The Hartree–Fock weight in BN⁻, from energy moments

BN⁻ has a bond of 1.27 Å, with z pointing from B to N. Ĥ is the Coulomb Hamiltonian of 9 electrons (4 more are frozen) in 8 orbitals: 3σ² 4σ² 1π⁴ 5σ¹ of Hartree–Fock (ROHF) in aug-cc-pVDZ, and the 3 virtual combinations closest to the STO-3G space. Its rounded integrals define a finite-basis problem, not the continuum one. Energies are in mEh, with totals counted from E(ROHF) = −79.044 Eh. The spin-averaged Fock levels are 3σ −777 (67% on N), 4σ −232 (87% on N), 1π −121 (62% on N), 5σ 34 (95% on B), 2π 597 (63% on B) and 6σ 1241 (60% on B). Percentages are uncertified weights of orbitals on atoms and, below, of vectors in excitations i → a of the ROHF determinant (only the largest are listed).

ψ is the lowest of 616 ²A₁ states (in C₂v), with energy E₀. Bound w = |⟨Φ|ψ⟩|², for the ROHF determinant Φ, from its Lanczos coefficients a_k (diagonal) and b_k, which encode its energy moments, and a sharp floor under the second level. Bounds are rounded outwards. Widths are taken from the printed bounds; other table entries, intermediate steps and diagnostics use unrounded values.

As exceptions, (V/D)², the share of the variance and the share of the slack come from the printed numbers.

The second ²A₁ level (83% 4σ → 5σ), rounded down, is β = 32. A verified Cholesky factorization of Ĥ − β plus a rank-one term proves that only ψ lies below it (this step needs the whole matrix, and is not timed below). So w is Φ's whole weight below 32. These are the heaviest excitations in ψ, each with the norm V and mean energy D of its part of ĤΦ, and the first-order weight (V/D)² (all uncertified):
excitation | coupling V | energy D | (V/D)² | weight in ψ
1π² → 2π² | 258 | 1200 | 0.046 | 0.038
1π → 2π | 34 | 296 | 0.013 | 0.012
4σ 1π → 5σ 2π | 80 | 987 | 0.0066 | 0.0096
4σ → 5σ | 0 | – | 0 | 0.0059
3σ 1π → 2π 6σ | 191 | 2285 | 0.0070 | 0.0052

Their V² make up 64% of the variance, b₁² = 416.37². With a₁ = 0, Cantelli's inequality gives w ≥ 32²/(32² + 416.37²) ≈ 0.0058. Next, a₂ = 2004.46, so the Ritz values are 1002.23 ∓ √(1002.23² + 416.37²) = −83.05 and 2087.51. As E₀ is below the first, averaging (Ĥ − 2087.51)² in Φ gives w ≤ (416.37² + 2087.51²)/2170.56² ≈ 0.962 (Gauss). For the other side, the pivots of the Lanczos matrix minus β start from d₁ = −32, with d₂ = 2004.46 − 32 + 416.37²/32 = 7390.1. Closing the chain with a* = β + b₂²/d₂ = 32 + 933.58²/7390.1 = 149.9 makes β an eigenvalue, with the levels −331.1, 32 and 2453.5 (Gauss–Radau) and the lowest eigenvector (1, −0.7952, 1.5433). No spectrum with these moments has less weight below β (Chebyshev–Markov–Stieltjes), so w ≥ 1/(1 + 0.7952² + 1.5433²) ≈ 0.249.

Repeating this for 10 steps (2 ms to find a_k and b_k), the lowest levels also enclose E₀ (Lehmann, Ritz). The last column uses the uncertified w = 0.91320:
k | a_k | b_k | d_k | a* | E₀ ≥ | E₀ ≤ | w ≥ | w ≤ | width/(1 − w)
1 | 0 | 416 | −32 | −5386 | −5417.8 | 0 | 0.005 | 1 | 11
2 | 2004 | 934 | 7390 | 150 | −331.1 | −83.0 | 0.249 | 0.962 | 8.2
3 | 2796 | 1456 | 2646 | 834 | −158.4 | −96.3 | 0.573 | 0.945 | 4.3
4 | 3368 | 1778 | 2534 | 1280 | −123.5 | −100.5 | 0.751 | 0.935 | 2.1
5 | 3959 | 2016 | 2679 | 1549 | −112.3 | −102.3 | 0.835 | 0.930 | 1.1
6 | 3925 | 1994 | 2376 | 1706 | −108.2 | −103.3 | 0.872 | 0.925 | 0.61
7 | 3605 | 1776 | 1899 | 1693 | −106.7 | −103.9 | 0.888 | 0.921 | 0.38
8 | 3864 | 1749 | 2171 | 1441 | −105.8 | −104.3 | 0.899 | 0.919 | 0.23
9 | 4191 | 2099 | 2750 | 1633 | −105.19 | −104.51 | 0.906 | 0.917 | 0.13
10 | 4102 | 2031 | 2468 | 1704 | −104.94 | −104.58 | 0.9102 | 0.9160 | 0.067

At k = 3, 91% of the slack is in the lower bound, whose spectrum puts 0.39 at 32. The true second level has 0.0055, and the heaviest excited levels have 0.0055 at 33 (83% 4σ → 5σ), 0.015 at 232 (89% 1π → 2π) and 0.011 at 1025 (34% 1π² → 2π²), uncertified. Lowering β to −36 or −77 would leave w ≥ 0.233 or 0.020. Knowing E₀ = −104.76 would give Eckart's w ≥ 32/136.76 ≈ 0.233, and Gordon's w ≤ 1/(1 + (104.76/416.37)²) ≈ 0.941, and then [0.793, 0.928] at k = 2, [0.872, 0.922] at k = 3 and [0.895, 0.919] at k = 4.

Varying B–N, with new orbitals each time:
B–N | b₁ | a₂ | b₂ | β | w ≥ (Cantelli) | w at k = 2 | w later | heaviest excitation
1.10 Å | 402 | 2264 | 1005 | 46 | 0.012 | [0.286, 0.972] | [0.9365, 0.9407] at k = 10 | 3.0% 1π² → 2π²
1.27 Å | 416 | 2004 | 934 | 32 | 0.005 | [0.249, 0.962] | [0.9117, 0.9154] at k = 11 | 3.8% 1π² → 2π²
1.50 Å | 426 | 1696 | 895 | −2 | none | [0.146, 0.947] | [0.8770, 0.8802] at k = 11 | 4.5% 1π² → 2π²
1.70 Å | 350 | 1426 | 947 | −24 | none | [0.041, 0.949] | [0.7051, 0.7096] at k = 15 | 11% 4σ → 5σ
2.00 Å | 318 | 1184 | 899 | −32 | none | [0.023, 0.941] | [0.7376, 0.7413] at k = 17 | 5.2% 4σ → 5σ

So w is lower at 1.70 Å than at any other value shown.